Casimir bounds for a Heisenberg magnet in a field on an infinite chain of period three

Site i has spin sᵢ and spin vector Sᵢ (ħ = 1). H is the sum of h over all shifts of the site numbers by multiples of 3. Enclose the ground-state energy per cell, e₀, for
  (a) h = −S₁·S₂ + S₂·S₃ + 2S₃·S₄ − 5(S₁ᶻ + S₂ᶻ + S₃ᶻ), with all spins 3/2
  (b) h = S₁·S₂ + 2S₂·S₃ + 2S₃·S₄ − 5(S₁ᶻ + S₂ᶻ + S₃ᶻ), with all spins 1

Bounds are rounded outwards (lower ones down, upper ones up). Percentages come from the rounded numbers as printed.

(a) Giving each term its own lowest eigenvalue, e₀ ≥ −36. Larger blocks can do better, and the addition of angular momenta solves some of them. Translates of a term count as the same term.

Two groups of sites whose spins add up to p and q have, at total spin S, a scalar product of at least [S(S+1) − p(p+1) − q(q+1)]/2. When a block's field μ equals one of its allowed values of S, S(S+1)/2 − μS is least there. Allowing single bonds to take shares of the field, write h as the sum of the left sides in
  (5/3)(−S₁·S₂) ≥ −15/4
  −S₂ᶻ ≥ −3/2
  S₄·S₃ − (S₃ + S₄)ᶻ ≥ (2 − 2·(15/4))/2 − 1 = −15/4
  S₄·S₃ − 2(S₃ + S₄)ᶻ ≥ (6 − 2·(15/4))/2 − 4 = −19/4
  (2/3)[S₁·S₂ − 3(S₁ + S₂)ᶻ] ≥ (2/3)[(12 − 2·(15/4))/2 − 9] = −9/2
  S₂·S₃ − 2(S₂ + S₃)ᶻ ≥ −19/4
The shared terms add up: −5/3 + 2/3 = −1 for S₁·S₂; −1 − (2/3)·3 − 1·2 = −5 for S₂ᶻ; 1 + 1 = 2 for S₃·S₄; −1 − 1·2 − (2/3)·3 = −5 for S₁ᶻ; −1 − 1·2 − 1·2 = −5 for S₃ᶻ. So e₀ ≥ −23.

Allowing stars (a site with some of its neighbours), write h as the sum of the left sides in
  −S₁·S₂ ≥ −9/4
  (3/2)(−S₂ᶻ) ≥ −9/4
  (1/2)[S₄·S₃ − (S₃ + S₄)ᶻ] ≥ (1/2)[(2 − 2·(15/4))/2 − 1] = −15/8
  (1/2)[S₄·S₃ − 2(S₃ + S₄)ᶻ] ≥ (1/2)[(6 − 2·(15/4))/2 − 4] = −19/8
  S₃·(S₂ + S₄) − (7/2)(S₂ + S₃ + S₄)ᶻ ≥ (63/4 − 15/4 − 12)/2 − 49/4 = −49/4
Here −3/2 − 1·(7/2) = −5 for S₂ᶻ; 1/2 + 1/2 + 1 = 2 for S₃·S₄; −1/2 − (1/2)·2 − 1·(7/2) = −5 for S₁ᶻ, S₃ᶻ. So e₀ ≥ −21.

For an upper bound, take the state, repeated every three sites, with
  S₂ + S₄ (spin 3) and S₃ coupled to spin 7/2 up, with scalar product 0 and ⟨S₂ᶻ⟩ = ⟨S₄ᶻ⟩ = 4/3, ⟨S₃ᶻ⟩ = 5/6
In a group of sites at its largest spin p, Sᵢ acts as sᵢ/p times the group's spin, and an inner bond gives sᵢsⱼ. The moments follow from a rule: if spins p and q are coupled to total spin S with Sᶻ = S, the first has the mean z component [S(S+1) + p(p+1) − q(q+1)]/(2S + 2). A bond between separate factors of the state gives ⟨Sᵢᶻ⟩⟨Sⱼᶻ⟩. This gives ⟨h⟩ = −(4/3)·(4/3) − 5·(7/2) = −347/18 ≤ −19.2777.

Hence −21 ≤ e₀ ≤ −19.2777, a gap of 8.9% of the trial energy's depth below the spectrum's mean (at 0). A ring of 6 sites gives −19.973 (uncertified).

(b) Term by term, e₀ ≥ −25.

Allowing single bonds to take shares of the field, write h as the sum of the left sides in
  (1/4)(−S₁·S₂) ≥ −1/4
  (3/2)[S₄·S₃ − (S₃ + S₄)ᶻ] ≥ (3/2)[(2 − 2·2)/2 − 1] = −3
  (1/2)[S₄·S₃ − 2(S₃ + S₄)ᶻ] ≥ (1/2)[(6 − 2·2)/2 − 4] = −3/2
  (5/4)[S₁·S₂ − 2(S₁ + S₂)ᶻ] ≥ (5/4)[(6 − 2·2)/2 − 4] = −15/4
  (3/2)[S₂·S₃ − (S₂ + S₃)ᶻ] ≥ −3
  (1/2)[S₂·S₃ − 2(S₂ + S₃)ᶻ] ≥ −3/2
Here −1/4 + 5/4 = 1 for S₁·S₂; 3/2 + 1/2 = 2 for S₃·S₄, S₂·S₃; −3/2 − (1/2)·2 − (5/4)·2 = −5 for S₁ᶻ; −3/2 − (1/2)·2 − 3/2 − (1/2)·2 = −5 for S₃ᶻ; −(5/4)·2 − 3/2 − (1/2)·2 = −5 for S₂ᶻ. So e₀ ≥ −13.

Allowing stars, write h as the sum of the left sides in
  (1/2)[S₄·(S₃ + S₅) − 2(S₃ + S₄ + S₅)ᶻ] ≥ (1/2)[(6 − 2 − 6)/2 − 4] = −5/2
  (1/2)[S₂·(S₁ + S₃) − 2(S₁ + S₂ + S₃)ᶻ] ≥ −5/2
  (3/2)[S₃·(S₂ + S₄) − 2(S₂ + S₃ + S₄)ᶻ] ≥ (3/2)[(6 − 2 − 6)/2 − 4] = −15/2
Here 1/2 + 3/2 = 2 for S₃·S₄, S₂·S₃; 1/2 + 1/2 = 1 for S₁·S₂; −(1/2)·2 − (1/2)·2 − (3/2)·2 = −5 for S₁ᶻ, S₃ᶻ, S₂ᶻ. So e₀ ≥ −25/2 = −12.5.

For an upper bound, take the state, repeated every three sites, with
  S₂ + S₄ (spin 2) and S₃ coupled to spin 2 up, with scalar product −1 and ⟨S₂ᶻ⟩ = ⟨S₄ᶻ⟩ = 5/6, ⟨S₃ᶻ⟩ = 1/3
This gives ⟨h⟩ = (5/6)·(5/6) + 2·(−1/2) + 2·(−1/2) − 5·2 = −407/36 ≤ −11.3055.

Hence −12.5 ≤ e₀ ≤ −11.3055, a gap of 11% of the trial energy's depth below the spectrum's mean (at 0). A ring of 6 sites gives −11.495.